Quantum bond vibrations in a C₁₈H₁₂²⁺ skeleton with one five-membered ring, two six-membered rings and one seven-membered ring

In a Su–Schrieffer–Heeger model without Coulomb terms, 16 π electrons in all, each of spin ½, move on 18 carbon atoms, bonded along 1–2–3–4–5–1, 3–9–8–7–6–4, 7–14–13–12–11–10–8, 10–18–17–16–15–11. The one-electron matrix h has −t on each of the 21 bonds, and each t is the coordinate of its own untruncated oscillator, with the potential (t − 1)²/κ and the quantum ω. In units of an unstrained bond's hopping, κ = 1 and ω = 0.1. Enclose the ground energy E, counted from the free oscillators' zero-point energy.

Bounds are rounded outwards (lower ones down, upper ones up), and both terms of a bond's energy are rounded so as to lower it. The tables' gaps come from the printed numbers.

At t = 1, det(x + h) = (x − 1)²(x¹⁶ + 2x¹⁵ − 18x¹⁴ − 38x¹³ + 122x¹² + 280x¹¹ − 381x¹⁰ − 1016x⁹ + 504x⁸ + 1898x⁷ − 52x⁶ − 1714x⁵ − 396x⁴ + 600x³ + 194x² − 48x − 9). The occupied Hückel levels are −2.478, −2.192, −1.785, −1.549, −1.320, −1.000, −1.000, −0.737, which give −24.122. A Lewis structure that doubles 1–5, 2–3, 4–6, 7–14, 8–9, 10–18, 11–15, 12–13, at t = 2, gives E ≤ −8·3 = −24.

At any geometry the electrons' energy is at least −tr|X| − 2μ, with X = h − μ, and tr|X| ≤ tr(A + XA⁻¹X)/2 for every matrix A > 0. That is quadratic in the t's, so H lies above a set of softened harmonic oscillators. For μ = 0 and a diagonal A, each atom adds −A/2. A bond gains −ct², with c the mean of 1/A on its two atoms, and its ground energy is −c/(1 − κc) + (ω/2)(√(1 − κc) − 1).
A = 2.5, as in McClelland's bound, gives E ≥ −18·1.25 − 21(0.6667 + 0.0113) = −36.738. Better, take A = 2.4 on the twelve atoms with two bonds and 2.8 on the six atoms with three bonds:
seven bonds of type 2–2: c = 5/12, 1 − κc = 7/12, energy −0.7143 − 0.0119
ten bonds of type 2–3: c = 65/168, 1 − κc = 103/168, energy −0.6311 − 0.0109
four bonds of type 3–3: c = 5/14, 1 − κc = 9/14, energy −0.5556 − 0.01
So E ≥ −(12·2.4 + 6·2.8)/2 − 7·0.7262 − 10·0.642 − 4·0.5656 = −36.5658.

From above, relaxing the bonds to t = 1 + κp, with p the bond order, moves the levels to −3.83, −3.42, −2.84, −2.46, −2.09, −1.72, −1.59, −1.28, at an elastic cost of 7.205. From the unrounded levels, that determinant gives E ≤ −31.274, and mixing in states with one phonon and one electron–hole pair gives E ≤ −31.373 (50 ms). The unrounded levels' HOMO–LUMO gap goes from 0.464 to 0.972. The tables give upper minus lower bound relative to the upper bound's gain over Hückel, here 7.251. The choice A = |X|, with μ at the Fermi level, makes the inequality exact at one geometry. At the relaxed one its diagonal is 2.21, 1.92, 2.43, 2.45, 1.90, 2.07, 2.47, 2.40, 2.09, 2.45, 2.48, 2.12, 2.22, 2.12, 2.16, 2.21, 2.21, 2.17. The first two rows are worked above, and the last bound is a separate certificate with a full matrix A.
A | E ≥ | gap
a number | −36.738 | 74%
by number of bonds | −36.5658 | 72%
|X| with every t ≈ 1.57 | no bound: the oscillators are unstable | undefined
|X| at the relaxed geometry | no bound: the oscillators are unstable | undefined
optimized (0.1 s) | −31.750 | 5.2%

The optimized A leaves frequencies of 0.13 to 0.78 times ω. Against the determinant it loses 0.476, 8.5% of that in the potential's minimum and 91.5% in zero-point energy, while the phonon admixture gains 0.099. Uncertified:
bonds | Hückel p | relaxed t | mean t in the lower bound
1–2 | 0.68 | 1.70 | 1.66
1–5 | 0.64 | 1.64 | 1.62
2–3 | 0.41 | 1.35 | 1.40
3–4 | 0.47 | 1.42 | 1.41
3–9 | 0.69 | 1.76 | 1.70
4–5 | 0.44 | 1.41 | 1.43
4–6 | 0.68 | 1.74 | 1.70
6–7 | 0.48 | 1.43 | 1.47
7–8 | 0.54 | 1.57 | 1.53
7–14 | 0.56 | 1.57 | 1.56
8–9 | 0.48 | 1.43 | 1.48
8–10 | 0.50 | 1.51 | 1.49
10–11 | 0.49 | 1.50 | 1.49
10–18 | 0.57 | 1.55 | 1.55
11–12 | 0.54 | 1.54 | 1.54
11–15 | 0.57 | 1.54 | 1.54
12–13 | 0.65 | 1.67 | 1.65
13–14 | 0.64 | 1.64 | 1.64
15–16 | 0.71 | 1.75 | 1.72
16–17 | 0.60 | 1.56 | 1.57
17–18 | 0.71 | 1.74 | 1.71

one change | range of relaxed t | E ≥, relaxed A | E ≥, optimized A | E ≤ | gap
ω = 0.03 | as above | unstable | −31.437 | −31.305 | 1.8%
ω = 0.3 | as above | unstable | −32.566 | −31.538 | 14%
ω = 0.5 | as above | unstable | −33.307 | −31.674 | 22%
ω = 1 | as above | unstable | −34.975 | −31.941 | 39%
κ = 0.1 | 1.04 to 1.07 | −24.895 | −24.894 | −24.847 | 6.5%
κ = 0.2 | 1.08 to 1.14 | −25.664 | −25.661 | −25.573 | 6.1%
κ = 0.3 | 1.12 to 1.22 | −26.431 | −26.426 | −26.297 | 5.9%
κ = 1.2 | 1.41 to 1.93 | unstable | −33.280 | −32.827 | 5.2%
κ = 1.5 | 1.49 to 2.19 | unstable | −35.592 | −35.013 | 5.3%